Excited levels of a potential that changes its power, bounded by tangent power laws

In the continuum in three dimensions, H = −∇² + V(r) (ħ = 1, mass ½), with V(r) = 0.5r⁴/(1 + r²). A level (n,ℓ) has n radial nodes and angular momentum ℓ. Bound (0,5), (1,4), (2,2), (0,6), (4,0), (1,5), (3,4), (2,8) and (8,1), with errors relative to each level's kinetic energy.

Bounds are rounded outwards (lower ones down, upper ones up). Errors and gaps come from the printed numbers.

Here V′ = r³(2 + r²)/(1 + r²)² is positive, and V″ = r²(6 + 3r² + r⁴)/(1 + r²)³. If V is a convex function of h(r), each tangent c + a h lies below V and bounds every level from below, by min–max. Concavity gives upper bounds. Any contact radius t is valid. The tables round the best t, and give the tangent's a and c, the level in the potential a h, and the bound that results. Errors are measured from the middle of the node count's intervals, in the last table.

For h = r², rV″ − V′ = 4r³/(1 + r²)³ is positive, so V is convex in h. Then a = 0.5t²(2 + t²)/(1 + t²)² and c = −0.5t⁴/(1 + t²)². The oscillator gives E ≥ c + M√a, with M = 4n + 2ℓ + 3. This is best where t³V′ = t⁶(2 + t²)/(1 + t²)² equals 0.5M².
level | M | t | a | c | level of a h | lower | error
(0,5) | 13 | 3 | 0.495000 | −0.40500 | 9.14631 | 8.7413 | 0.15%
(1,4) | 15 | 3.3 | 0.496463 | −0.4194 | 10.5690 | 10.149 | 0.39%
(2,2) | 15 | 3.3 | 0.496463 | −0.4194 | 10.5690 | 10.149 | 0.79%
(0,6) | 15 | 3.3 | 0.4964632 | −0.41943 | 10.56902 | 10.1495 | 0.10%
(4,0) | 19 | 3.7 | 0.497683 | −0.4342 | 13.4039 | 12.969 | 0.91%
(1,5) | 17 | 3.5 | 0.497152 | −0.4274 | 11.9865 | 11.559 | 0.26%
(3,4) | 23 | 4 | 0.498270 | −0.4429 | 16.2353 | 15.792 | 0.36%
(2,8) | 27 | 4.4 | 0.498794 | −0.4521 | 19.0688 | 18.616 | 0.13%
(8,1) | 37 | 5.1 | 0.499315 | −0.4637 | 26.1450 | 25.681 | 0.37%

For h = r⁴, rV″ − 3V′ = −2r⁵(3 + r²)/(1 + r²)³ is negative, so V is concave in h. Then a = 0.25(2 + t²)/(1 + t²)² and c = 0.25t⁶/(1 + t²)². By scaling, E ≤ c + ε a^(1/3), where ε is a node-count bound for −∇² + r⁴.
level | ε | t | a | c | level of a h | upper | error
(0,5) | 23.941 | 3.1 | 0.025783 | 1.971 | 7.073 | 9.05 | 6.6%
(1,4) | 30.507 | 3.4 | 0.02149 | 2.448 | 8.482 | 10.93 | 14%
(2,2) | 31.615 | 3.4 | 0.02149 | 2.448 | 8.790 | 11.24 | 20%
(0,6) | 28.816 | 3.3 | 0.02279 | 2.284 | 8.170 | 10.46 | 5.8%
(4,0) | 43.982 | 3.9 | 0.016374 | 3.348 | 11.168 | 14.52 | 22%
(1,5) | 35.735 | 3.6 | 0.01919 | 2.792 | 9.567 | 12.36 | 13%
(3,4) | 55.528 | 4.2 | 0.014132 | 3.950 | 13.425 | 17.38 | 19%
(2,8) | 66.398 | 4.5 | 0.0123183 | 4.597 | 15.335 | 19.94 | 14%
(8,1) | 106.84 | 5.4 | 0.008564 | 6.81 | 21.86 | 28.7 | 23%

A validated node count gives the true levels. They are shown with the gap between the best bounds above, the uncertified kinetic energy and mean radius, and the local power 1 + rV″/V′ there:
level | E between | envelope gap | ⟨T⟩ | ⟨r⟩ | power
(0,5) | 8.74804 and 8.74805 | 6.8% | 4.57 | 2.98 | 2.04
(1,4) | 10.1693 and 10.1694 | 15% | 5.28 | 3.11 | 2.03
(2,2) | 10.1908 and 10.1909 | 21% | 5.28 | 3.01 | 2.04
(0,6) | 10.15482 and 10.15483 | 5.9% | 5.28 | 3.21 | 2.03
(4,0) | 13.0297 and 13.0298 | 23% | 6.69 | 3.31 | 2.03
(1,5) | 11.5746 and 11.5747 | 13% | 5.99 | 3.32 | 2.03
(3,4) | 15.8212 and 15.8213 | 20% | 8.11 | 3.75 | 2.02
(2,8) | 18.6287 and 18.6288 | 14% | 9.53 | 4.18 | 2.01
(8,1) | 25.7288 and 25.7289 | 23% | 13.1 | 4.62 | 2.01

Of the eight steps between these levels in order of energy, the envelopes prove (0,5) < (0,6), (2,2) < (1,5), (1,5) < (4,0), (4,0) < (3,4), (3,4) < (2,8) and (2,8) < (8,1). Convexity in r² itself (Baumgartner–Grosse–Martin) puts (2,2) above (1,4) and (1,4) above (0,6), in fact by 0.022 and 0.015.